The ground-state spin of Mn₇ as a pair of butterflies sharing a body site

All 7 sites are Mn²⁺ (s = 5/2). H = Σ J Sᵢ·Sⱼ over 10 bonds (model values, cm⁻¹):
J = 4 on 1–2, 1–4, 1–5, 2–3, 2–4, 2–5, 2–6, 2–7, 3–6, 3–7
Without diagonalizing, which total spin from 1/2 to 35/2 has the least energy E(S)? M is the total Sᶻ.

Bounds are rounded outwards (lower ones down, upper ones up). Differences and the percentage come from the printed bounds.

Lieb–Mattis fails on the loop 1–2–4–1, with its 3 antiferromagnetic bonds. A best collinear state turns 4, 5, 6, 7 down and frustrates 1–2, 2–3, for an energy −250 + 2×50 = −150 and |M| = 5/2.

S(A) sums the spins on the sites A, and a ⊗ b → c gives the sizes of two spins and of their sum. In a coupled state Sᵢ acts as gᵢS(A) (projection theorem), with g = 1 at first. Joining A to B adds the energy K times the product S(A)·S(B), where K = Σ J gᵢgⱼ over the bonds between them:
  Align S(4,5) to 5: g = 1/2.
  Align S(6,7) to 5: g = 1/2.
  S₁ with S(4,5), 5/2 ⊗ 5 → 5/2: product (8.75 − 8.75 − 30)/2 = −15, K = 2×4×(1/2) = 4, energy −60; g scales by (8.75 − 15)/8.75 = −5/7 and 12/7.
  S₃ with S(6,7), 5/2 ⊗ 5 → 5/2: product (8.75 − 8.75 − 30)/2 = −15, K = 2×4×(1/2) = 4, energy −60; g scales by (8.75 − 15)/8.75 = −5/7 and 12/7.
  S(1,4,5) with S(3,6,7), 5/2 ⊗ 5/2 → 5: product (30 − 8.75 − 8.75)/2 = 6.25, K = 0, energy 0; g scales by 1/2 and 1/2.
  S(1,3…7) with S₂, 5 ⊗ 5/2 → 5/2: product (8.75 − 30 − 8.75)/2 = −15, K = 2×4×(−5/14) + 4×4×(3/7) = 4, energy −60.
So min E ≤ −3×60 = −180, with S = 5/2. DMRG finds nothing lower, which leaves E(5/2) ≤ −180. Any sector with a lower bound above that is out.

Split H − 17M into solvable pieces, whose minima add up to a lower bound. M′ is a piece's own M:
  2 S₁·S(4,5) − 11M′ is least at 5/2 ⊗ 5 → 9/2: 2×(−7) − 11×(9/2) = −63.5; likewise S₃·S(6,7)
  0.5 S₂·S(4,5) − 2M′ is least at 5/2 ⊗ 5 → 7/2: 0.5×(−11.5) − 2×(7/2) = −12.75; likewise S₂·S(6,7)
  1.5 S₂·S(4,5,6,7) − M′ is least at 5/2 ⊗ 10 → 15/2: 1.5×(−27.5) − 1×(15/2) = −48.75
  S(1,2,4)² − 3M′ is least at spin 1/2: 0.75 − 3×(1/2) = −0.75; likewise S(1,2,5)², S(2,3,6)² and S(2,3,7)²
Bonds in several pieces get their full J: 2×2 = 4 on 1–2, 1–4; 2 + 1.5 + 0.5 = 4 on 2–4 (and bonds equivalent by symmetry). The pieces' fields total 11 + 2×3 = 17 on 1, 3; 4×3 + 2×2 + 1 = 17 on 2; 11 + 3 + 2 + 1 = 17 on 4, 5, 6, 7. Subtract the squares' s(s+1) terms, 105. The sum is −2×63.5 − 2×12.75 − 48.75 − 4×0.75 − 105 = −309.25, so at M = S, E(S) ≥ −309.25 + 17S. That reaches −180 at S ≈ 7.60, and excludes S ≥ 17/2.

A moment bound minimizes ⟨H⟩ requiring only ⟨O†O⟩ ≥ 0 for spin polynomials O of a given degree (at degree 3, scalars and vectors on connected sites), and that S² acts as S(S+1) in the moments used. Optimality adds two facts about a sector's lowest state: ⟨[H, Sᵢ·Sⱼ×Sₖ]⟩ = 0, and ⟨[O, [H, O]]⟩ ≥ 0 for O = Σ c Sᵢ·Sⱼ. Certified bounds on E(S) (costs are for S = 5/2), with a dash where one wasn't run:
S | multiplets | degree 1 (7 moments, <0.1 s) ≥ | degree 2 (61, <0.1 s) ≥ | + optimality (61, <0.1 s) ≥ | + degree 3 (219, 0.5 s) ≥ | trial ≤
1/2 | 1050 | −185.25 | −160.01 | – | – | –
3/2 | 1974 | −197.92 | −170.01 | −170.01 | −170.01 | −169.99
5/2 | 2666 | −210.01 | −180.01 | −180.01 | −180.01 | −180.00
7/2 | 3060 | −208.98 | −177.14 | −177.14 | −177.01 | −175.99
9/2 | 3150 | −205.94 | −172.15 | – | – | –
11/2 | 2975 | −200.88 | −165.15 | – | – | –
13/2 | 2604 | −193.81 | −156.16 | – | – | –
15/2 | 2121 | −184.74 | −145.15 | – | – | –
The spins not listed are already excluded.

Degree 1 removes none; degree 2 removes S = 1/2, 3/2 and 7/2 to 15/2. E(5/2) is enclosed to 0.01 cm⁻¹ (0.0056% of 180). So the ground state has S = 5/2, as the collinear state suggests. The lowest level of another spin lies between −177.01 + 180 = 2.99 and −175.99 + 180.01 = 4.02 cm⁻¹ higher.

Uncertified mean ⟨Sᶻᵢ⟩ at M = S = 5/2 in the last relaxation (trial state in brackets): −1.53 (−1.53) on {1,3}, −1.79 (−1.79) on {2}, 1.84 (1.84) on {4,5,6,7}. Over all sites they add up to M, apart from rounding.